Bounding H² instead of H: six Pauli strings on four qubits

Each site has a spin ½ with Pauli matrices X, Y, Z, and a string is a product of these. Enclose the lowest eigenvalue E₀ of
  (a) H = −2Z₂ − 3Y₁X₂ + 2X₁Y₃ + 3X₂Z₄ + 3Z₂Z₄ + Z₃X₄
  (b) H = −Z₂ + 3Y₁X₂ + 2X₁Y₃ − 2X₂Z₄ − Z₂Z₄ − 2Z₃X₄
  (c) H = Z₂ + Y₁X₂ + X₁Y₃ − X₂Z₄ + Z₂Z₄ + Z₃X₄

Bounds are rounded outwards (lower ones down, upper ones up). Percentages come from the rounded numbers as printed.

(a) A sum Σ aP of mutually anticommuting strings squares to Σ a², so it is at least −√(Σ a²). Splitting the terms into such groups,
  −3Y₁X₂ − 2Z₂ ≥ −√(9 + 4) = −√13
  Z₃X₄ + 3X₂Z₄ + 3Z₂Z₄ ≥ −√(1 + 9 + 9) = −√19
  2X₁Y₃ ≥ −2
and E₀ ≥ −2 − √13 − √19 ≥ −9.9645.

In H², only commuting pairs leave cross terms:
  2(−2Z₂)(2X₁Y₃) = −8X₁Z₂Y₃
  2(−2Z₂)(3Z₂Z₄) = −12Z₄
  2(−2Z₂)(Z₃X₄) = −4Z₂Z₃X₄
  2(−3Y₁X₂)(3X₂Z₄) = −18Y₁Z₄
  2(−3Y₁X₂)(Z₃X₄) = −6Y₁X₂Z₃X₄
  2(2X₁Y₃)(3X₂Z₄) = 12X₁X₂Y₃Z₄
  2(2X₁Y₃)(3Z₂Z₄) = 12X₁Z₂Y₃Z₄
So H² = 36 − 8X₁Z₂Y₃ − 12Z₄ − 4Z₂Z₃X₄ − 18Y₁Z₄ − 6Y₁X₂Z₃X₄ + 12X₁X₂Y₃Z₄ + 12X₁Z₂Y₃Z₄.

Grouping again,
  −6Y₁X₂Z₃X₄ − 4Z₂Z₃X₄ − 12Z₄ ≤ √(36 + 16 + 144) = 14
  −18Y₁Z₄ + 12X₁X₂Y₃Z₄ + 12X₁Z₂Y₃Z₄ ≤ √(324 + 144 + 144) = 6√17
  −8X₁Z₂Y₃ ≤ 8
Thus H² ≤ 58 + 6√17 and E₀ ≥ −9.0961.

For an upper bound, take these blocks side by side (unnormalized, with Z = 1 on ↑):
  7|↑↑↓⟩ + (3 − i)|↑↓↓⟩ + (6 + 4i)|↓↑↓⟩ + (2 + 2i)|↓↓↓⟩ on sites 1, 2 and 4, with ⟨X₁⟩ = 92/119, ⟨Z₂⟩ = 83/119, ⟨X₄⟩ = 0, ⟨Y₁X₂⟩ = 64/119, ⟨X₂Z₄⟩ = −82/119, ⟨Z₂Z₄⟩ = −83/119
  |↑⟩ − i|↓⟩ on site 3, with ⟨Y₃⟩ = −1, ⟨Z₃⟩ = 0
A term's mean is the product of its parts' means in the blocks. This gives ⟨H⟩ = −2·(83/119) − 3·(64/119) + 2·(92/119)·(−1) + 3·(−82/119) + 3·(−83/119) = −61/7 ≤ −8.7142.

Hence −9.0961 ≤ E₀ ≤ −8.7142, a gap of 4.4% of the trial energy's depth below the spectrum's mean (at 0). Numerically (uncertified) E₀ ≈ −8.8505, so the lower bound has 64% of the slack.

(b) Grouping the terms,
  3Y₁X₂ + 2X₁Y₃ ≥ −√(9 + 4) = −√13
  −2Z₃X₄ − 2X₂Z₄ − Z₂Z₄ ≥ −√(4 + 4 + 1) = −3
  −Z₂ ≥ −1
and E₀ ≥ −4 − √13 ≥ −7.6056.

The cross terms are
  2(−Z₂)(2X₁Y₃) = −4X₁Z₂Y₃
  2(−Z₂)(−Z₂Z₄) = 2Z₄
  2(−Z₂)(−2Z₃X₄) = 4Z₂Z₃X₄
  2(3Y₁X₂)(−2X₂Z₄) = −12Y₁Z₄
  2(3Y₁X₂)(−2Z₃X₄) = −12Y₁X₂Z₃X₄
  2(2X₁Y₃)(−2X₂Z₄) = −8X₁X₂Y₃Z₄
  2(2X₁Y₃)(−Z₂Z₄) = −4X₁Z₂Y₃Z₄
So H² = 23 − 4X₁Z₂Y₃ + 2Z₄ + 4Z₂Z₃X₄ − 12Y₁Z₄ − 12Y₁X₂Z₃X₄ − 8X₁X₂Y₃Z₄ − 4X₁Z₂Y₃Z₄.

Grouping again,
  −4X₁Z₂Y₃ − 12Y₁X₂Z₃X₄ + 4Z₂Z₃X₄ − 12Y₁Z₄ − 8X₁X₂Y₃Z₄ ≤ √(16 + 144 + 16 + 144 + 64) = 8√6
  2Z₄ − 4X₁Z₂Y₃Z₄ ≤ 6 (term by term)
Thus H² ≤ 29 + 8√6 and E₀ ≥ −6.9711.

For an upper bound, take these blocks side by side:
  7|↑↑⟩ + (4 − i)|↑↓⟩ + (−5 − 5i)|↓↑⟩ + (−2 − 4i)|↓↓⟩ on sites 1 and 2, with ⟨X₁⟩ = −39/68, ⟨X₂⟩ = 29/34, ⟨Z₂⟩ = 31/68, ⟨Y₁X₂⟩ = −53/68
  4|↑↑⟩ + |↑↓⟩ + 4i|↓↑⟩ − i|↓↓⟩ on sites 3 and 4, with ⟨Y₃⟩ = ⟨Z₄⟩ = 15/17, ⟨Z₃X₄⟩ = 8/17
This gives ⟨H⟩ = −31/68 + 3·(−53/68) + 2·(−39/68)·(15/17) − 2·(29/34)·(15/17) − (31/68)·(15/17) − 2·(8/17) = −7693/1156 ≤ −6.6548.

Hence −6.9711 ≤ E₀ ≤ −6.6548, a gap of 4.8% of the trial energy's depth below the spectrum's mean (at 0). Numerically E₀ ≈ −6.8144, so the upper bound has 50% of the slack.

(c) Grouping the terms,
  Y₁X₂ + Z₂ ≥ −√(1 + 1) = −√2
  Z₃X₄ − X₂Z₄ + Z₂Z₄ ≥ −√(1 + 1 + 1) = −√3
  X₁Y₃ ≥ −1
and E₀ ≥ −1 − √2 − √3 ≥ −4.1463.

The cross terms are
  2(Z₂)(X₁Y₃) = 2X₁Z₂Y₃
  2(Z₂)(Z₂Z₄) = 2Z₄
  2(Z₂)(Z₃X₄) = 2Z₂Z₃X₄
  2(Y₁X₂)(−X₂Z₄) = −2Y₁Z₄
  2(Y₁X₂)(Z₃X₄) = 2Y₁X₂Z₃X₄
  2(X₁Y₃)(−X₂Z₄) = −2X₁X₂Y₃Z₄
  2(X₁Y₃)(Z₂Z₄) = 2X₁Z₂Y₃Z₄
So H² = 6 + 2X₁Z₂Y₃ + 2Z₄ + 2Z₂Z₃X₄ − 2Y₁Z₄ + 2Y₁X₂Z₃X₄ − 2X₁X₂Y₃Z₄ + 2X₁Z₂Y₃Z₄.

Grouping again,
  2X₁Z₂Y₃ + 2Y₁X₂Z₃X₄ + 2Z₂Z₃X₄ − 2Y₁Z₄ − 2X₁X₂Y₃Z₄ ≤ √(4 + 4 + 4 + 4 + 4) = 2√5
  2Z₄ + 2X₁Z₂Y₃Z₄ ≤ 4 (term by term)
Thus H² ≤ 10 + 2√5 and E₀ ≥ −3.8043.

For an upper bound, start from the uniform mixture with Z₂ = X₁Y₃ = −1, Z₄ = 1. With c = cos θ and s = sin θ, U = exp(iθG/2) has U†PU = cP + i·sPG if P anticommutes with G. Apply U in turn for
  G = Y₂, c₁ = 15/17, s₁ = 8/17
  G = X₁X₃X₄, c₂ = 12/13, s₂ = −5/13
  G = Z₁X₂Y₃, c₃ = 24/25, s₃ = −7/25
Only products of the fixed strings have nonzero means in the starting state, so ⟨Z₂⟩ = −c₁c₃ = −72/85, ⟨Y₁X₂⟩ = c₂s₃ = −84/325, ⟨X₁Y₃⟩ = −c₂c₃ = −288/325, ⟨X₂Z₄⟩ = s₁c₂ = 96/221, ⟨Z₂Z₄⟩ = −c₁c₂c₃ = −864/1105, ⟨Z₃X₄⟩ = s₂c₃ = −24/65. This gives ⟨H⟩ = −72/85 − 84/325 − 288/325 − 96/221 − 864/1105 − 24/65 ≤ −3.5771.

Hence −3.8043 ≤ E₀ ≤ −3.5771, a gap of 6.4% of the trial energy's depth below the spectrum's mean (at 0). Numerically E₀ ≈ −3.6955, so the upper bound has 52% of the slack.